Which importance score picks the best cubic operators

Example 1: vinyl bromide with its C2–H6 bond stretched to 1.50 Å, in 6-31G

Vinyl bromide (C₂H₃Br, SMILES C=CBr, with its heavy atoms numbered from the left), with its C2–H6 bond stretched from 1.08 to 1.50 Å. Its nuclei are fixed at these points, in Å:
C1 0.32 −2.097 0
C2 −0.519 −1.082 0
Br 0.053 0.724 0
H4 1.387 −1.961 0
H5 −0.046 −3.109 0
H6 −2.013 −1.214 0
We keep 18 electrons in 35 localized RHF/6-31G orbitals, and freeze 32 core electrons. Filled in Hartree–Fock: 1 = σ(C1–C2), 2 = πz(C1–C2), 3 = σ(C1–H4), 4 = σ(C1–H5), 5 = σ(C2–Br), 6 = σ(C2–H6), 7 = s(Br), 8 = p(Br), 9 = pz(Br). Empty: 10 = σ*(C1–C2), 11 = πz*(C1–C2), 12 = σ*(C1–H4), 13 = σ*(C1–H5), 14 = σ*(C2–Br), 15 = σ*(C2–H6). Outer (empty, and beyond the valence shells): 16–19 = s, px, py, pz on C1; 20–23 = s, px, py, pz on C2; 24–32 = s, px, py, pz, dxy, dyz, dz², dxz, dx²−y² on Br; 33 = s on H4; 34 = s on H5; 35 = s on H6.

H is the Hamiltonian in these orbitals, defined by its integrals rounded to doubles, and E₀ is its lowest singlet energy, in this finite basis and not the continuum. Energies are in millihartree, measured from the Hartree–Fock energy, rounded to −2649.40156 hartree. Hartree–Fock means the solution that our iterations reach, which need not be the lowest. Bounds are proved, rounding errors included, and other numbers are only computed. The bounds are rounded outwards, and the windows between them come from the printed numbers. A solve can stop short of its optimum, usually by under 0.1 millihartree, so two solves of the same program can differ slightly.

A lower bound L comes from a semidefinite program that writes H − L as a sum of squares, plus terms that vanish at this electron number and spin. The P, Q and G conditions supply the squares O†O in which O is a sum of terms a_p a_q (P), of terms a†_p a†_q (Q), or of terms a†_p a_q and a constant (G). The T2′ condition supplies (C + u)†(C + u) + (C + v)(C + v)†, whose three-body parts cancel. Here C is a sum of cubic terms a†_p a_q a_r, and u and v are sums of single annihilators. We use the doublet part of T2′, in which C has spin ½ and is a sum of terms E_pq a_r, where E_pq = a†_p↑ a_q↑ + a†_p↓ a_q↓. The dual program minimizes the energy over one- and two-electron density matrices that give the vanishing terms a zero mean and no allowed square a negative one. No real state need have these relaxed density matrices. A square's mean is a quadratic form in its coefficients, so each condition says that this form's matrix has no negative eigenvalue. To write it, we normal-order the terms with respect to Hartree–Fock, and count distinct products of spin-orbital operators as orthonormal.

An upper bound comes from a trial state, for which we try two or more choices of orbitals and starting point, suggested by a rough solve with T2′, and keep the most promising. Apart from the bound, we compute the state's second-order perturbation correction, from a random sample of its terms if there are too many to sum.

A selected-CI trial state of about 500,000 determinants in localized orbitals gives E₀ ≤ −265.2, and second-order perturbation theory would lower its energy by 4.9. P, Q and G give E₀ ≥ −354.3, so the window between the bounds is 89.1 wide.

The whole T2′ matrix has rows for 35³ = 42875 index triples pqr. It gives E₀ ≥ −272.9, a window of 7.7. We now start from no triples, and add them in batches. In each round every score below proposes the remaining triples that it ranks highest, we solve with each proposal, and we keep the one that gains most. The batches' sizes are drawn at random, first as 2% to 4% of all triples and then as 45% to 90% of those that we have, and rounded to one figure. We stop once we have 97% of the whole matrix's gain, or when the next batch, before rounding, would take us past 70% of its triples. The triples pqr and prq go together, with the larger of their scores. We work out the scores with energies in hartree, and add 10⁻⁷ d_p d_q d_r to break ties. Here d_p is how far the trial state's occupation of p lies from Hartree–Fock's, and Γ_ps,qr = Σ_στ ⟨a†_pσ a†_sτ a_rτ a_qσ⟩ is the two-electron density matrix.
- median change: the median of d_p, d_q and d_r.
- occupied annihilators: how many of q and r are occupied in Hartree–Fock.
- exchange: the exchange integral (pq|qp) times d_r.
- amplitudes: the sum over s of the squared first-order amplitude (pq|sr)/(|f_p − f_q| + |f_s − f_r|), with f the diagonal of the spin-averaged Fock matrix, when q and r are occupied and p and s empty or the reverse.
- discrepancy: the sum over s of the squared difference between the present relaxed Γ_ps,qr and the trial state's.
- eigenvectors: the squared coefficient of the triple in the ten lowest eigenvectors of the whole T2′ matrix at the present relaxed density matrices, each weighted by the size of its eigenvalue, and averaged over pqr and prq.
- weighted eigenvectors: the triple's diagonal element in the whole T2′ matrix at the present relaxed density matrices, times its squared coefficient in the ten lowest eigenvectors, each weighted by the size of its eigenvalue, and averaged over pqr and prq.

In order of the orbitals, d = 0.024, 0.097, 0.028, 0.028, 0.040, 0.068, 0.012, 0.013, 0.015, 0.020, 0.091, 0.021, 0.021, 0.043, 0.065, 0.002, 0.003, 0.003, 0.005, 0.003, 0.003, 0.003, 0.006, 0.006, 0.008, 0.004, 0.009, 0.000, 0.000, 0.000, 0.000, 0.000, 0.003, 0.002, 0.002.

Before trying a change, we find the lowest and the fifth-lowest eigenvalue of the enlarged T2′ matrix at the present relaxed density matrices, in thousandths. A negative eigenvalue is a violation, and any above −0.05 is shown as 0. For each proposal we also give its two highest triples, and its commonest patterns. A pattern such as e†ff says that p is an empty valence orbital and q and r are filled, and o is outer.

Round 1, with a batch of at most 2000 triples.
score | highest triples | patterns | lowest eigenvalue | fifth
median change | (2,2,2) (2,11,2) | e†fe 12%, f†fe 11%, e†eo 11% | −20.1 | −13.1
occupied annihilators | (2,2,2) (11,2,2) | o†ff 39%, f†ff 36%, e†ff 24% | −24.0 | −9.5
exchange | (32,32,2) (28,28,2) | o†fo 22%, o†eo 16%, f†fe 10% | −16.8 | −10.9
amplitudes | (11,2,2) (2,11,11) | f†eo 29%, o†ff 25%, f†oo 18% | −22.9 | −15.7
discrepancy | (2,9,2) (9,9,2) | e†ff 19%, f†fe 17%, o†ff 16% | −30.8 | −21.8
eigenvectors | (2,11,11) (11,2,2) | f†fe 25%, f†ff 20%, e†fe 19% | −30.8 | −22.1
weighted eigenvectors | (2,11,11) (11,2,2) | f†eo 21%, e†ff 16%, o†ff 13% | −34.9 | −25.9
Gains (here and below, from the unrounded bounds), largest first: weighted eigenvectors 40.8, discrepancy 35.4, amplitudes 30.2, eigenvectors 25.4, occupied annihilators 21.3, exchange 14.0, median change 7.9.
The best proposal makes 2000 triples and gives E₀ ≥ −313.5, a window of 48.3.

Round 2, with a batch of at most 2000 triples.
score | highest triples | patterns | lowest eigenvalue | fifth
median change | (9,2,2) (2,8,2) | e†eo 18%, e†fo 12%, o†fe 12% | −4.7 | −3.2
occupied annihilators | (2,6,6) (5,6,2) | o†ff 64%, f†ff 28% | −5.8 | −3.5
exchange | (32,32,2) (28,28,2) | o†fo 25%, o†eo 19%, o†oo 11% | −4.9 | −3.5
amplitudes | (35,6,6) (23,2,2) | f†eo 33%, f†oo 32%, o†ff 28% | −4.8 | −3.1
discrepancy | (2,8,2) (6,9,6) | o†ff 25%, f†eo 18%, f†fo 17% | −7.3 | −4.6
eigenvectors | (8,8,4) (8,8,8) | f†fe 19%, f†ff 15%, f†fo 12% | −7.9 | −6.2
weighted eigenvectors | (8,24,24) (8,8,4) | f†eo 23%, f†oo 19%, f†fe 11% | −9.2 | −6.7
Gains, largest first: weighted eigenvectors 17.7, discrepancy 15.0, eigenvectors 14.2, amplitudes 13.3, occupied annihilators 12.5, exchange 11.8, median change 6.6.
The best proposal makes 3999 triples and gives E₀ ≥ −295.8, a window of 30.6.

Round 3, with a batch of at most 2000 triples.
score | highest triples | patterns | lowest eigenvalue | fifth
median change | (27,2,2) (19,2,2) | o†fe 17%, e†fo 16%, e†eo 15% | −1.7 | −1.0
occupied annihilators | (6,5,2) (2,6,3) | o†ff 61%, f†ff 18% | −2.1 | −1.0
exchange | (32,32,2) (28,28,2) | o†fo 27%, o†eo 21%, o†oo 12% | −2.0 | −1.4
amplitudes | (35,6,6) (19,2,2) | f†oo 36%, o†ff 33%, f†eo 24% | −1.3 | −0.8
discrepancy | (7,11,7) (3,11,3) | o†ff 29%, f†oo 23%, f†fo 19% | −1.5 | −1.1
eigenvectors | (23,23,11) (19,19,14) | o†fo 24%, e†fo 16%, o†eo 11% | −2.7 | −2.3
weighted eigenvectors | (19,2,2) (19,11,11) | f†fo 12%, f†oo 12% | −2.6 | −2.3
Gains, largest first: weighted eigenvectors 9.6, eigenvectors 8.5, exchange 6.8, discrepancy 6.7, occupied annihilators 6.3, amplitudes 5.9, median change 3.0.
The best proposal makes 5999 triples and gives E₀ ≥ −286.2, a window of 21.0.

Round 4, with a batch of at most 3000 triples.
score | highest triples | patterns | lowest eigenvalue | fifth
median change | (2,32,2) (32,2,2) | f†fo 25%, o†fe 16%, e†fo 15% | −0.8 | −0.4
occupied annihilators | (2,6,3) (3,6,2) | o†ff 36%, f†fe 11%, f†fo 11% | −1.0 | −0.6
exchange | (32,32,2) (28,28,2) | o†fo 24%, o†eo 19%, o†oo 13% | −1.0 | −0.9
amplitudes | (22,5,2) (34,4,3) | f†oo 45%, o†ff 27%, f†eo 24% | −0.6 | −0.4
discrepancy | (9,12,9) (8,15,7) | f†oo 28%, o†ff 24%, f†fo 15% | −0.8 | −0.6
eigenvectors | (26,26,9) (16,19,11) | o†fo 33%, o†eo 21%, e†fo 14% | −1.5 | −1.3
weighted eigenvectors | (22,5,2) (21,15,2) | o†fo 15%, f†oo 12% | −1.5 | −1.3
Gains, largest first: weighted eigenvectors 6.3, exchange 5.4, eigenvectors 5.3, discrepancy 5.2, occupied annihilators 4.5, amplitudes 3.9, median change 2.2.
The best proposal makes 8998 triples and gives E₀ ≥ −279.9, a window of 14.7.

Round 5, with a batch of at most 7000 triples.
score | highest triples | patterns | lowest eigenvalue | fifth
median change | (2,32,2) (2,28,2) | f†fo 19%, e†fo 17%, o†fe 17% | −0.6 | −0.4
occupied annihilators | (2,6,3) (6,3,2) | f†fo 25%, e†fo 19%, o†fe 18% | −0.7 | −0.6
exchange | (32,32,2) (28,28,2) | o†fo 24%, o†eo 20%, f†fo 11% | −0.6 | −0.5
amplitudes | (34,4,3) (25,9,7) | f†oo 35%, o†ff 14%, f†eo 13% | −0.5 | −0.4
discrepancy | (19,9,3) (31,7,7) | f†oo 27%, f†fo 14%, o†ff 13% | −0.7 | −0.5
eigenvectors | (21,20,5) (35,35,6) | o†fo 34%, o†eo 24%, e†fo 15% | −0.8 | −0.7
weighted eigenvectors | (12,26,3) (13,35,4) | o†fo 16%, o†eo 12%, e†fo 11% | −0.9 | −0.8
Gains, largest first: discrepancy 4.7, weighted eigenvectors 4.6, exchange 4.4, occupied annihilators 4.0, amplitudes 3.3, eigenvectors 3.1, median change 2.3.
The best proposal makes 15998 triples and gives E₀ ≥ −275.2, a window of 10.0.

So 37% of the triples gain 79.1 of the possible 81.4, or 97%.

Example 2: [O=CH···H···N=CH₂]⁻ with H1 1.15 Å from C2 and 1.72 Å from N (singlet), in the valence orbitals of 6-31G

The definitions and methods carry over from above, with every symbol now referring to this example.

The reacting complex [O=CH···H···N=CH₂]⁻, with H1 1.15 Å from C2 and 1.72 Å from N, in a straight line. Its nuclei are fixed at these points, in Å:
H1 0.015 −0.27 0
C2 −0.338 −1.364 0
O 0.417 −2.287 0
H4 −1.434 −1.489 0
N 0.543 1.367 0
C6 −0.362 2.227 0
H7 −1.442 2.038 0
H8 −0.067 3.269 0
We keep 24 electrons in 20 localized RHF/6-31G valence orbitals, freeze 8 core electrons and leave out everything beyond the span of the intrinsic atomic orbitals (built on a minimal ANO-RCC basis). Filled in Hartree–Fock: 1 = σ(H1–C2), 2 = σ(C2–O), 3 = πz(C2–O), 4 = σ(C2–H4), 5 = sp(O), 6 = p(O), 7 = sp(N), 8 = p(N), 9 = σ(N–C6), 10 = πz(N–C6), 11 = σ(C6–H7), 12 = σ(C6–H8). Empty: 13 = σ*(H1–C2), 14 = σ*(C2–O), 15 = πz*(C2–O), 16 = σ*(C2–H4), 17 = σ*(N–C6), 18 = πz*(N–C6), 19 = σ*(C6–H7), 20 = σ*(C6–H8).

Energies are in millihartree, measured from the Hartree–Fock energy, rounded to −207.15208 hartree.

A selected-CI trial state of about 2 million determinants in localized orbitals gives E₀ ≤ −238.4, and second-order perturbation theory would lower its energy by 0.08. P, Q and G give E₀ ≥ −308.5, so the window between the bounds is 70.1 wide.

The whole T2′ matrix has rows for 20³ = 8000 index triples pqr. It gives E₀ ≥ −240.3, a window of 1.9. We now start from no triples, and add them in batches.
- least change: the least of d_p, d_q and d_r.
- relaxed Γ: the sum of Γ_ps,qr² over s in the present relaxed density matrices, for p and s different from q and r.
- trial Γ: the sum of Γ_ps,qr² over s in the trial state, for p and s different from q and r.
- random: a random number.

In order of the orbitals, d = 0.020, 0.017, 0.071, 0.022, 0.004, 0.008, 0.010, 0.015, 0.018, 0.068, 0.020, 0.020, 0.023, 0.022, 0.075, 0.027, 0.021, 0.074, 0.027, 0.024.

A pattern such as e†ff says that p is an empty valence orbital and q and r are filled.

Round 1, with a batch of at most 300 triples.
score | highest triples | patterns | lowest eigenvalue | fifth
least change | (15,15,15) (15,18,15) | e†ee 33%, e†fe 29%, f†ee 15% | −5.8 | −1.9
median change | (15,15,15) (15,18,15) | e†fe 43%, e†ee 27%, f†ee 21% | −6.9 | 0
relaxed Γ | (3,15,15) (15,3,3) | f†ee 49%, e†ff 47% | −12.5 | −9.9
trial Γ | (15,3,3) (3,15,15) | e†ff 49%, f†ee 44% | −11.7 | −6.3
discrepancy | (5,15,5) (2,15,2) | f†ff 44%, e†ff 19%, f†ee 17% | −13.4 | −3.0
random | (16,17,16) (9,9,4) | f†fe 27%, f†ff 21%, e†fe 19% | −0.9 | 0
Gains (here and below, from the unrounded bounds), largest first: relaxed Γ 19.1, trial Γ 16.6, discrepancy 5.1, median change 0.15, least change 0.09, random 0.04.
The best proposal makes 300 triples and gives E₀ ≥ −289.4, a window of 51.0.

Round 2, with a batch of at most 200 triples.
score | highest triples | patterns | lowest eigenvalue | fifth
least change | (15,15,15) (15,18,15) | e†fe 31%, e†ee 29%, f†fe 16% | −21.7 | −4.6
median change | (15,15,15) (15,18,15) | e†fe 43%, e†ee 40%, f†ee 17% | −13.1 | −8.4
relaxed Γ | (10,15,13) (15,10,8) | e†ff 59%, f†ee 33% | −8.0 | −4.0
trial Γ | (3,15,2) (2,14,3) | e†ff 46%, f†ee 20%, f†fe 18% | −7.5 | −3.3
discrepancy | (5,15,5) (2,15,2) | f†ff 49%, f†fe 23%, e†ff 12% | −10.6 | −3.8
random | (10,10,8) (20,3,1) | f†fe 37%, f†ff 24%, e†fe 18% | −2.9 | −1.7
Gains, largest first: relaxed Γ 10.9, trial Γ 10.4, median change 7.2, discrepancy 7.1, least change 3.3, random 2.4.
The best proposal makes 499 triples and gives E₀ ≥ −278.5, a window of 40.1.

Round 3, with a batch of at most 300 triples.
score | highest triples | patterns | lowest eigenvalue | fifth
least change | (15,15,15) (15,18,15) | e†ee 35%, e†fe 32%, f†fe 13% | −22.5 | −5.5
median change | (15,15,15) (15,18,15) | e†fe 45%, e†ee 27%, f†ee 13% | −17.7 | −10.0
relaxed Γ | (2,13,13) (13,8,6) | e†ff 41%, f†ee 23%, f†fe 17% | −8.2 | −3.5
trial Γ | (18,10,1) (10,17,17) | e†ff 35%, f†ee 23%, e†fe 21% | −4.9 | −3.1
discrepancy | (5,15,5) (15,15,5) | f†ff 65%, f†fe 21%, e†fe 10% | −16.2 | −7.3
random | (7,19,1) (13,9,3) | f†fe 31%, f†ff 20%, e†fe 19% | −4.2 | −2.3
Gains, largest first: discrepancy 12.8, median change 8.9, trial Γ 5.4, relaxed Γ 5.2, least change 4.3, random 3.7.
The best proposal makes 798 triples and gives E₀ ≥ −265.8, a window of 27.4.

Round 4, with a batch of at most 400 triples.
score | highest triples | patterns | lowest eigenvalue | fifth
least change | (15,15,15) (18,15,15) | e†ee 41%, e†fe 31%, f†ee 11% | −5.0 | −3.5
median change | (15,15,15) (18,15,15) | e†fe 30%, f†fe 24%, e†ee 18% | −10.4 | −4.5
relaxed Γ | (6,15,15) (18,10,1) | e†ff 44%, f†ee 32%, f†fe 12% | −4.7 | −2.2
trial Γ | (18,10,1) (10,17,17) | e†ff 34%, f†fe 22%, f†ee 21% | −4.0 | −2.3
discrepancy | (1,18,1) (10,10,4) | f†ff 42%, f†fe 22%, e†ff 20% | −5.6 | −3.7
random | (10,16,10) (1,6,4) | f†fe 28%, f†ff 24%, e†ff 18% | −2.4 | −1.3
Gains, largest first: discrepancy 6.8, trial Γ 6.0, median change 5.1, relaxed Γ 5.1, least change 3.7, random 2.7.
The best proposal makes 1198 triples and gives E₀ ≥ −259.0, a window of 20.6.

Round 5, with a batch of at most 600 triples.
score | highest triples | patterns | lowest eigenvalue | fifth
least change | (15,15,15) (18,15,15) | e†ee 35%, e†fe 33%, f†fe 13% | −4.2 | −3.0
median change | (15,15,15) (18,15,15) | f†fe 29%, e†fe 23%, e†ee 18% | −6.8 | −4.2
relaxed Γ | (10,17,17) (16,5,4) | e†ff 39%, f†ee 31%, f†fe 14% | −3.9 | −2.4
trial Γ | (10,17,17) (16,5,4) | e†ff 31%, f†ee 24%, f†fe 22% | −3.2 | −2.3
discrepancy | (14,7,5) (7,14,13) | e†ff 28%, f†fe 27%, f†ee 15% | −6.4 | −3.9
random | (16,16,12) (20,13,9) | f†fe 33%, e†fe 22%, f†ff 20% | −2.1 | −1.1
Gains, largest first: discrepancy 8.0, trial Γ 5.8, relaxed Γ 5.5, median change 5.0, least change 4.0, random 2.5.
The best proposal makes 1798 triples and gives E₀ ≥ −251.0, a window of 12.6.

Round 6, with a batch of at most 1000 triples.
score | highest triples | patterns | lowest eigenvalue | fifth
least change | (15,15,15) (18,15,15) | e†ee 42%, e†fe 33%, f†ee 11% | −2.8 | −1.9
median change | (15,15,15) (18,15,15) | e†fe 30%, f†fe 25%, e†ee 19% | −4.0 | −2.1
relaxed Γ | (10,17,17) (18,20,10) | e†ff 29%, f†ee 23%, f†fe 19% | −3.8 | −2.4
trial Γ | (10,17,17) (18,20,10) | e†fe 24%, f†fe 24%, e†ff 22% | −3.6 | −2.2
discrepancy | (3,18,13) (18,12,3) | f†fe 27%, e†ff 22%, e†fe 16% | −4.0 | −2.4
random | (5,17,2) (9,13,7) | f†fe 33%, e†fe 22%, f†ff 21% | −1.5 | −1.0
Gains, largest first: discrepancy 6.6, trial Γ 6.3, relaxed Γ 5.9, least change 4.0, median change 3.3, random 2.5.
The best proposal makes 2797 triples and gives E₀ ≥ −244.4, a window of 6.0.

Round 7, with a batch of at most 2000 triples.
score | highest triples | patterns | lowest eigenvalue | fifth
least change | (18,15,15) (15,18,18) | e†fe 34%, f†fe 23%, e†ee 20% | −2.2 | −1.4
median change | (18,15,15) (19,15,15) | e†fe 38%, f†fe 23%, e†ee 17% | −2.2 | −1.5
relaxed Γ | (8,19,10) (13,15,1) | f†fe 28%, e†fe 27%, e†ff 16% | −2.9 | −2.0
trial Γ | (8,19,10) (20,18,12) | f†fe 30%, e†fe 30%, e†ff 16% | −3.0 | −2.0
discrepancy | (3,10,4) (10,20,3) | f†fe 30%, e†fe 23%, f†ff 17% | −2.6 | −2.1
random | (9,18,5) (5,13,11) | f†fe 34%, e†fe 24%, f†ff 22% | −1.5 | −0.8
Gains, largest first: relaxed Γ 3.7, trial Γ 3.7, discrepancy 3.7, median change 2.2, least change 2.1, random 1.9.
The best proposal makes 4796 triples and gives E₀ ≥ −240.7, a window of 2.3.

So 60% of the triples gain 67.8 of the possible 68.2, or 99%.

Example 3: borinic acid with its B–O bond stretched to 2.25 Å, in 6-31G

The definitions and methods carry over from above, with every symbol now referring to this example.

Borinic acid (BH₃O, SMILES BO), with its B–O bond stretched from 1.33 to 2.25 Å. Its nuclei are fixed at these points, in Å:
B 0.093 −1.219 0
O −0.168 1.016 0
H3 −0.895 −1.849 0
H4 1.154 −1.738 0
H5 0.621 1.558 0
We keep 12 electrons in 22 localized RHF/6-31G orbitals, and freeze 4 core electrons. Filled in Hartree–Fock: 1 = σ(B–O), 2 = σ(B–H3), 3 = σ(B–H4), 4 = sp(O), 5 = pz(O), 6 = σ(O–H5). Empty: 7 = pz(B), 8 = σ*(B–O), 9 = σ*(B–H3), 10 = σ*(B–H4), 11 = σ*(O–H5). Outer (empty, and beyond the valence shells): 12–15 = s, px, py, pz on B; 16–19 = s, px, py, pz on O; 20 = s on H3; 21 = s on H4; 22 = s on H5.

Energies are in millihartree, measured from the Hartree–Fock energy, rounded to −101.10673 hartree.

A selected-CI trial state of about 1 million determinants in natural orbitals gives E₀ ≤ −223.3, and second-order perturbation theory would lower its energy by 0.42. P, Q and G give E₀ ≥ −269.8, so the window between the bounds is 46.5 wide.

The whole T2′ matrix has rows for 22³ = 10648 index triples pqr. It gives E₀ ≥ −225.8, a window of 2.5. We now start from no triples, and add them in batches. Here d_p is how far the trial state's occupation of p lies from Hartree–Fock's.
- product: d_p d_q d_r.
- occupied annihilators: how many of q and r are occupied in Hartree–Fock.
- exchange: the exchange integral (pq|qp) times d_r.
- integrals: the sum of (pq|sr)² over s ≠ r.
- weighted eigenvectors: the triple's diagonal element in the whole T2′ matrix at the present relaxed density matrices, times its squared coefficient in the ten lowest eigenvectors, each weighted by the size of its eigenvalue, and averaged over pqr and prq.
- random: a random number.

In order of the orbitals, d = 0.127, 0.030, 0.030, 0.025, 0.060, 0.033, 0.048, 0.123, 0.020, 0.023, 0.027, 0.003, 0.005, 0.003, 0.001, 0.008, 0.010, 0.008, 0.018, 0.003, 0.003, 0.002.

A pattern such as e†ff says that p is an empty valence orbital and q and r are filled, and o is outer.

Round 1, with a batch of at most 300 triples.
score | highest triples | patterns | lowest eigenvalue | fifth
median change | (1,1,1) (1,8,1) | f†fe 16%, f†ff 12%, e†fe 11% | −3.0 | −0.1
product | (1,1,1) (1,8,1) | f†fe 27%, e†fe 19%, f†ff 15% | −8.2 | −3.0
occupied annihilators | (1,1,1) (8,1,1) | f†ff 50%, e†ff 39%, o†ff 11% | −5.5 | −1.9
exchange | (4,4,1) (4,8,4) | o†fo 21%, f†ff 20%, f†fe 17% | −3.7 | −2.6
integrals | (4,8,4) (5,8,5) | f†fo 16%, o†fo 15%, f†ff 11% | −4.2 | −1.7
weighted eigenvectors | (8,1,1) (1,8,8) | e†ff 23%, f†ee 18%, f†fe 15% | −23.1 | −10.4
random | (13,10,5) (19,21,5) | o†fo 17%, o†oo 11%, o†fe 11% | 0 | 0
Gains (here and below, from the unrounded bounds), largest first: weighted eigenvectors 5.2, integrals 2.6, exchange 0.86, product 0.41, occupied annihilators 0.28, median change 0.03, random 0.00.
The best proposal makes 299 triples and gives E₀ ≥ −264.5, a window of 41.2.

Round 2, with a batch of at most 300 triples.
score | highest triples | patterns | lowest eigenvalue | fifth
median change | (1,6,1) (6,1,1) | f†fe 15%, f†ff 13%, f†fo 13% | −3.7 | −2.1
product | (5,8,1) (7,8,1) | f†fe 25%, f†ff 21%, e†fe 19% | −4.2 | −2.2
occupied annihilators | (1,6,1) (6,1,1) | f†ff 54%, e†ff 29%, o†ff 18% | −3.8 | −2.5
exchange | (4,4,1) (4,8,4) | o†fo 31%, o†eo 20%, e†fe 15% | −6.8 | −4.2
integrals | (4,8,4) (4,4,4) | f†fo 17%, o†fo 16%, o†oo 10% | −6.5 | −2.8
weighted eigenvectors | (4,11,11) (11,6,4) | f†eo 20%, f†oo 14%, f†ff 13% | −10.4 | −6.6
random | (3,19,13) (8,19,13) | o†eo 15%, o†oo 14%, o†fo 11% | −2.4 | −0.5
Gains, largest first: weighted eigenvectors 11.4, integrals 8.6, exchange 5.8, occupied annihilators 2.9, median change 2.4, product 2.3, random 0.72.
The best proposal makes 599 triples and gives E₀ ≥ −253.1, a window of 29.8.

Round 3, with a batch of at most 300 triples.
score | highest triples | patterns | lowest eigenvalue | fifth
median change | (6,1,1) (3,1,1) | f†fo 19%, f†fe 12%, e†fo 11% | −1.5 | −1.0
product | (5,8,1) (7,8,1) | f†fe 29%, f†ff 21%, e†fe 20% | −2.0 | −1.0
occupied annihilators | (6,1,1) (3,1,1) | f†ff 47%, e†ff 31%, o†ff 22% | −1.9 | −1.1
exchange | (4,4,1) (19,19,1) | o†fo 36%, o†eo 25%, f†fe 10% | −2.9 | −1.7
integrals | (4,4,1) (4,11,4) | f†fo 19%, o†fo 17%, e†eo 15% | −2.6 | −1.7
weighted eigenvectors | (10,8,3) (18,5,5) | f†eo 19%, e†fe 14%, f†oo 10% | −6.2 | −2.8
random | (9,13,10) (5,21,7) | o†fo 18%, o†eo 13%, o†oo 10% | −1.0 | −0.4
Gains, largest first: weighted eigenvectors 7.3, integrals 6.6, exchange 4.5, occupied annihilators 3.4, median change 2.9, product 1.6, random 1.1.
The best proposal makes 898 triples and gives E₀ ≥ −245.7, a window of 22.4.

Round 4, with a batch of at most 700 triples.
score | highest triples | patterns | lowest eigenvalue | fifth
median change | (1,21,1) (21,1,1) | f†fe 13%, o†fe 12%, f†fo 11% | −1.3 | −0.8
product | (19,8,1) (1,6,5) | f†fe 21%, e†fe 15%, f†ff 13% | −1.5 | −1.0
occupied annihilators | (1,6,5) (5,6,1) | o†ff 47%, f†ff 17%, e†ff 13% | −2.1 | −1.4
exchange | (19,19,1) (9,9,8) | o†fo 24%, o†eo 19% | −2.6 | −1.7
integrals | (4,11,4) (4,16,4) | o†oo 16%, o†fo 15%, o†eo 15% | −2.6 | −2.0
weighted eigenvectors | (8,19,5) (6,4,4) | f†eo 18%, o†ff 10% | −3.3 | −2.6
random | (11,17,7) (10,18,3) | o†fo 15%, o†eo 14%, o†oo 12% | −1.1 | −0.6
Gains, largest first: weighted eigenvectors 10.3, integrals 8.7, exchange 6.7, occupied annihilators 5.7, median change 2.4, product 2.4, random 1.8.
The best proposal makes 1597 triples and gives E₀ ≥ −235.4, a window of 12.1.

Round 5, with a batch of at most 1000 triples.
score | highest triples | patterns | lowest eigenvalue | fifth
median change | (1,20,1) (1,15,1) | f†fo 22%, o†fe 13%, e†fo 12% | −0.9 | −0.5
product | (19,8,1) (1,6,5) | f†fe 17%, e†fe 12%, f†fo 12% | −0.9 | −0.7
occupied annihilators | (1,6,5) (5,6,1) | o†ff 26%, f†fe 17%, e†fe 12% | −1.1 | −0.8
exchange | (17,17,1) (22,22,1) | o†fo 22%, o†eo 16%, f†fo 12% | −1.4 | −1.0
integrals | (4,16,4) (4,17,4) | o†fo 18%, o†eo 17%, o†oo 17% | −1.5 | −1.2
weighted eigenvectors | (12,8,8) (19,19,3) | f†fo 14%, o†fo 10% | −2.0 | −1.6
random | (12,10,5) (17,21,12) | o†fo 16%, o†oo 16%, o†eo 15% | −0.8 | −0.6
Gains, largest first: weighted eigenvectors 5.6, integrals 5.0, exchange 4.4, occupied annihilators 2.8, random 2.0, product 1.8, median change 1.6.
The best proposal makes 2596 triples and gives E₀ ≥ −229.8, a window of 6.5.

Round 6, with a batch of at most 2000 triples.
score | highest triples | patterns | lowest eigenvalue | fifth
median change | (19,8,1) (21,8,1) | f†fo 27%, e†fo 14%, o†fe 13% | −0.6 | −0.3
product | (19,8,1) (5,6,1) | f†fo 17%, e†fo 14%, o†fe 12% | −0.6 | −0.4
occupied annihilators | (5,6,1) (6,5,1) | f†fo 24%, e†fo 20%, o†fe 18% | −0.7 | −0.5
exchange | (22,22,1) (21,21,1) | o†fo 16%, o†eo 16%, o†oo 11% | −0.9 | −0.6
integrals | (11,22,11) (18,18,11) | o†oo 22%, o†eo 18%, o†fo 17% | −0.9 | −0.6
weighted eigenvectors | (8,19,4) (15,8,8) | o†fo 16%, e†fo 12% | −1.1 | −0.8
random | (9,21,16) (21,22,12) | o†fo 17%, o†oo 17%, o†eo 14% | −0.6 | −0.4
Gains, largest first: weighted eigenvectors 3.2, integrals 2.7, exchange 2.6, occupied annihilators 1.7, random 1.5, median change 1.4, product 1.3.
The best proposal makes 4595 triples and gives E₀ ≥ −226.5, a window of 3.2.

So 43% of the triples gain 43.3 of the possible 44.0, or 98%.